A local average in the Ising antiferromagnet in a field on a three-dimensional net with coordination 4 and 5

The infinite net has sites A, B and C in each cell (x,y,z). The bonds are A–B, A–B(0,1,0), A–C, A–C(1,0,0), A–C(0,0,−1), B–C, B–C(1,−1,0) and their translates, where a bare letter means cell 0. Each site has a spin + or −, and δᵢⱼ is 1 for equal spins and 0 otherwise, while uᵢ is 1 for + and 0 for −. The Boltzmann weight has a factor (2/3)^δᵢⱼ for each bond and 5^uᵢ for each site. Up to a shift of the energy's zero, that is H = −ΣJσᵢσⱼ − hΣσᵢ with βJ = −0.203 and βh = 0.805. Bound ⟨uᵢ⟩ on site C, averaged over the lattice's symmetries, in any periodic Gibbs state.

Bounds are rounded outwards (lower ones down, upper ones up), and the gaps between them come from the printed numbers.

Averaging over lattice symmetries keeps a state Gibbs. In a Gibbs state any finite set of free sites has Boltzmann probabilities given its boundary (the Dobrushin–Lanford–Ruelle equations), but the boundary's distribution is unknown. So any quantity's average lies between its least and greatest conditional mean, and terms that average to zero by symmetry may be added to it first. The tables give these conditional means, with one boundary state for each distinct row of means, and in each ⟨X⟩ is the wanted average.

Let site 0 = A be free, with the boundary 1 = B, 2 = B(0,1,0), 3 = C, 4 = C(1,0,0), 5 = C(0,0,−1). Take X = u₀ and Y = (u₃ + u₄ + u₅)/3. By symmetry ⟨X⟩ = ⟨Y⟩.
boundary | odds +:− | X | Y | X − (11/34)(X − Y) | X − (1/4)(X − Y)
+++++ | 160:243 | 160/403 | 1 | 0.5921 | 0.548
++++− | 40:27 | 40/67 | 2/3 | 0.620 | 0.614
+++−− | 10:3 | 10/13 | 1/3 | 0.628 | 0.660
++−−− | 15:2 | 15/17 | 0 | 0.597 | 0.662
+−+++ | 40:27 | 40/67 | 1 | 0.727 | 0.698
+−++− | 10:3 | 10/13 | 2/3 | 0.736 | 0.744
+−+−− | 15:2 | 15/17 | 1/3 | 0.705 | 0.745
+−−−− | 135:8 | 135/143 | 0 | 0.639 | 0.708
−−+++ | 10:3 | 10/13 | 1 | 0.844 | 0.827
−−++− | 15:2 | 15/17 | 2/3 | 0.813 | 169/204
−−+−− | 135:8 | 135/143 | 1/3 | 0.746 | 0.791
−−−−− | 1215:32 | 0.974 | 0 | 0.659 | 0.731
X − (11/34)(X − Y) is least at +++++, so ⟨X⟩ ≥ 0.5921. X − (1/4)(X − Y) is greatest at −−++−, so ⟨X⟩ ≤ 169/204.

Using every such identity gives a linear program for the boundary states' probabilities. Each row below adds one set of free sites, which replaces any that it contains. Gaps are relative to |⟨uᵢ⟩ − 1/2|, the distance from random states, which is 0.173 at the last row's midpoint.
region added | unknowns | ⟨uᵢ⟩ ≥ | ⟨uᵢ⟩ ≤ | gap | time
each single site | 27 | 0.647 | 0.686 | 23% | 0.01 s
A, B | 64 | 0.649 | 0.684 | 20% | 0.02 s
A, C | 136 | 0.667 | 0.678 | 6.4% | 0.03 s
C(0,0,−1), A | 212 | 0.6677 | 0.6778 | 5.8% | 0.05 s
A, B, B(0,1,0) | 220 | 0.6679 | 0.6778 | 5.7% | 0.04 s
A, A(0,1,0), B(0,1,0) | 356 | 0.6679 | 0.6770 | 5.3% | 0.1 s
A, C, B(−1,1,0), B(0,1,0) | 556 | 0.6691 | 0.6762 | 4.1% | 0.2 s
A(1,−1,0), C(1,−1,0), A, B, B(1,0,0) | 1,308 | 0.6691 | 0.6761 | 4.0% | 5 s
A(1,−1,0), C(1,−1,0), A, B, B(1,0,0), C(1,0,0) | 572 | 0.6691 | 0.6761 | 4.0% | 0.3 s
A(1,−1,0), C(1,−1,0), A, B, B(1,0,0), C(1,0,0), B(0,1,0) | 1,268 | 0.6692 | 0.6760 | 3.9% | 6 s

In row 6, the range is [0.4443, 0.9164] from one region and its own symmetries alone, [0.6405, 0.6871] with identities between single sites and [0.6675, 0.6772] with those between pairs. The largest shifts, in total variation, that each neighbour alone can cause in a site's distribution sum to as much as 5×0.1999926 ≈ 0.99996, so Dobrushin's criterion proves the Gibbs state unique. With the weight (2/3)^(δᵢⱼ) changed to w^(δᵢⱼ), row 6 gives [0.5310, 0.5973] at w = 1/3, [0.5929, 0.6220] at w = 1/2, [0.7341, 0.7360] at w = 4/5 and [0.7722, 0.7726] at w = 7/8.